Testing the correlations of five spins 3/2

Let Cᵢⱼ = 4⟨Sᵢ·Sⱼ⟩, with ħ = 1. Does any state have these values?
  (a) C₁₂ = 1.8, C₁₃ = 2.5, C₁₄ = −12.2, C₁₅ = −7.5, C₂₃ = 3, C₂₄ = −2.8, C₂₅ = −10, C₃₄ = −7.5, C₃₅ = −10.5, C₄₅ = 5
  (b) C₁₂ = −1.8, C₁₃ = 0.3, C₁₄ = −5, C₁₅ = −1, C₂₃ = −12.4, C₂₄ = −2.5, C₂₅ = −5.1, C₃₄ = −2, C₃₅ = 3.1, C₄₅ = −10
  (c) C₁₂ = −4, C₁₃ = −2.5, C₁₄ = −2.5, C₁₅ = −8, C₂₃ = 0, C₂₄ = −10.5, C₂₅ = −2.5, C₃₄ = −6.5, C₃₅ = −1, C₄₅ = −3

(a) Each lies in a pair's range, [−15, 9]. The total spin S of a group fixes Σ Sᵢ·Sⱼ over its pairs at [S(S+1) − Σ s(s+1)]/2, and two groups with largest spins a ≥ b have a scalar product of at least −b(a + 1). So sums of C have floors, which the tables test on each group of sites.

For three sites, the sum over all pairs is at least 4·(3/4 − 3·(15/4))/2, at S = 1/2. The sum from each site in turn to the rest, such as C₁₂ + C₁₃, is at least 4·(−3/2)·4.
sites | all pairs ≥ −21 | each site with the rest ≥ −24
1 2 3 | 7.3 | 4.3, 4.8, 5.5
1 2 4 | −13.2 | −10.4, −1, −15
1 2 5 | −15.7 | −5.7, −8.2, −17.5
1 3 4 | −17.2 | −9.7, −5, −19.7
1 3 5 | −15.5 | −5, −8, −18
1 4 5 | −14.7 | −19.7, −7.2, −2.5
2 3 4 | −7.3 | 0.2, −4.5, −10.3
2 3 5 | −17.5 | −7, −7.5, −20.5
2 4 5 | −7.8 | −12.8, 2.2, −5
3 4 5 | −13 | −18, −2.5, −5.5

For four sites, the sum over all pairs is at least 4·(0 − 4·(15/4))/2, at S = 0. The sum from each site in turn to the rest, such as C₁₂ + C₁₃ + C₁₄, is at least 4·(−3/2)·(11/2). The three ways of splitting them into two pairs give sums such as C₁₃ + C₁₄ + C₂₃ + C₂₄, of at least 4·(−3)·4.
sites | all pairs ≥ −30 | each site with the rest ≥ −33 | two against two ≥ −48
1 2 3 4 | −15.2 | −7.9, 2, −2, −22.5 | −9.5, −14.9, −6
1 2 3 5 | −20.7 | −3.2, −5.2, −5, −28 | −12, −13.2, −16.2
1 2 4 5 | −25.7 | −17.9, −11, −10, −12.5 | −32.5, −3.5, −15.4
1 3 4 5 | −30.2 | −17.2, −15.5, −14.7, −13 | −37.7, −7.5, −15.2
2 3 4 5 | −22.8 | −9.8, −15, −5.3, −15.5 | −30.8, −9.5, −5.3

So no state has them: C₁₃ + C₁₄ + C₁₅ + C₃₄ + C₃₅ + C₄₅ = 2.5 − 12.2 − 7.5 − 7.5 − 10.5 + 5 = −30.2 is 0.67% beyond its floor.

(b) Each lies in a pair's range, [−15, 9].

sites | all pairs ≥ −21 | each site with the rest ≥ −24
1 2 3 | −13.9 | −1.5, −14.2, −12.1
1 2 4 | −9.3 | −6.8, −4.3, −7.5
1 2 5 | −7.9 | −2.8, −6.9, −6.1
1 3 4 | −6.7 | −4.7, −1.7, −7
1 3 5 | 2.4 | −0.7, 3.4, 2.1
1 4 5 | −16 | −6, −15, −11
2 3 4 | −16.9 | −14.9, −14.4, −4.5
2 3 5 | −14.4 | −17.5, −9.3, −2
2 4 5 | −17.6 | −7.6, −12.5, −15.1
3 4 5 | −8.9 | 1.1, −12, −6.9

sites | all pairs ≥ −30 | each site with the rest ≥ −33 | two against two ≥ −48
1 2 3 4 | −23.4 | −6.5, −16.7, −14.1, −9.5 | −19.6, −21.2, −6
1 2 3 5 | −16.9 | −2.5, −19.3, −9, −3 | −18.2, −12.1, −3.5
1 2 4 5 | −25.4 | −7.8, −9.4, −17.5, −16.1 | −13.6, −15.3, −21.9
1 3 4 5 | −14.6 | −5.7, 1.4, −17, −7.9 | −4.9, −12.7, −11.6
2 3 4 5 | −28.9 | −20, −11.3, −14.5, −12 | −6.5, −29.5, −21.8

For five sites, the sum over all pairs is at least 4·(3/4 − 5·(15/4))/2, at S = 1/2. The sum from each site in turn to the rest, such as C₁₂ + C₁₃ + C₁₄ + C₁₅, is at least 4·(−3/2)·7.
sites | all pairs ≥ −36 | each site with the rest ≥ −42
1 2 3 4 5 | −36.4 | −7.5, −21.8, −11, −19.5, −13

So no state has them: C₁₂ + C₁₃ + C₁₄ + C₁₅ + C₂₃ + C₂₄ + C₂₅ + C₃₄ + C₃₅ + C₄₅ = −1.8 + 0.3 − 5 − 1 − 12.4 − 2.5 − 5.1 − 2 + 3.1 − 10 = −36.4 is 1.1% beyond its floor.

(c) Each lies in a pair's range, [−15, 9].

sites | all pairs ≥ −21 | each site with the rest ≥ −24
1 2 3 | −6.5 | −6.5, −4, −2.5
1 2 4 | −17 | −6.5, −14.5, −13
1 2 5 | −14.5 | −12, −6.5, −10.5
1 3 4 | −11.5 | −5, −9, −9
1 3 5 | −11.5 | −10.5, −3.5, −9
1 4 5 | −13.5 | −10.5, −5.5, −11
2 3 4 | −17 | −10.5, −6.5, −17
2 3 5 | −3.5 | −2.5, −1, −3.5
2 4 5 | −16 | −13, −13.5, −5.5
3 4 5 | −10.5 | −7.5, −9.5, −4

sites | all pairs ≥ −30 | each site with the rest ≥ −33 | two against two ≥ −48
1 2 3 4 | −26 | −9, −14.5, −9, −19.5 | −15.5, −13, −23.5
1 2 3 5 | −18 | −14.5, −6.5, −3.5, −11.5 | −13, −13, −10
1 2 4 5 | −30.5 | −14.5, −17, −16, −13.5 | −23.5, −25.5, −12
1 3 4 5 | −23.5 | −13, −10, −12, −12 | −18, −20, −9
2 3 4 5 | −23.5 | −13, −7.5, −20, −6.5 | −20.5, −12, −14.5

So no state has them: C₁₂ + C₁₄ + C₁₅ + C₂₄ + C₂₅ + C₄₅ = −4 − 2.5 − 8 − 10.5 − 2.5 − 3 = −30.5 is 1.7% beyond its floor.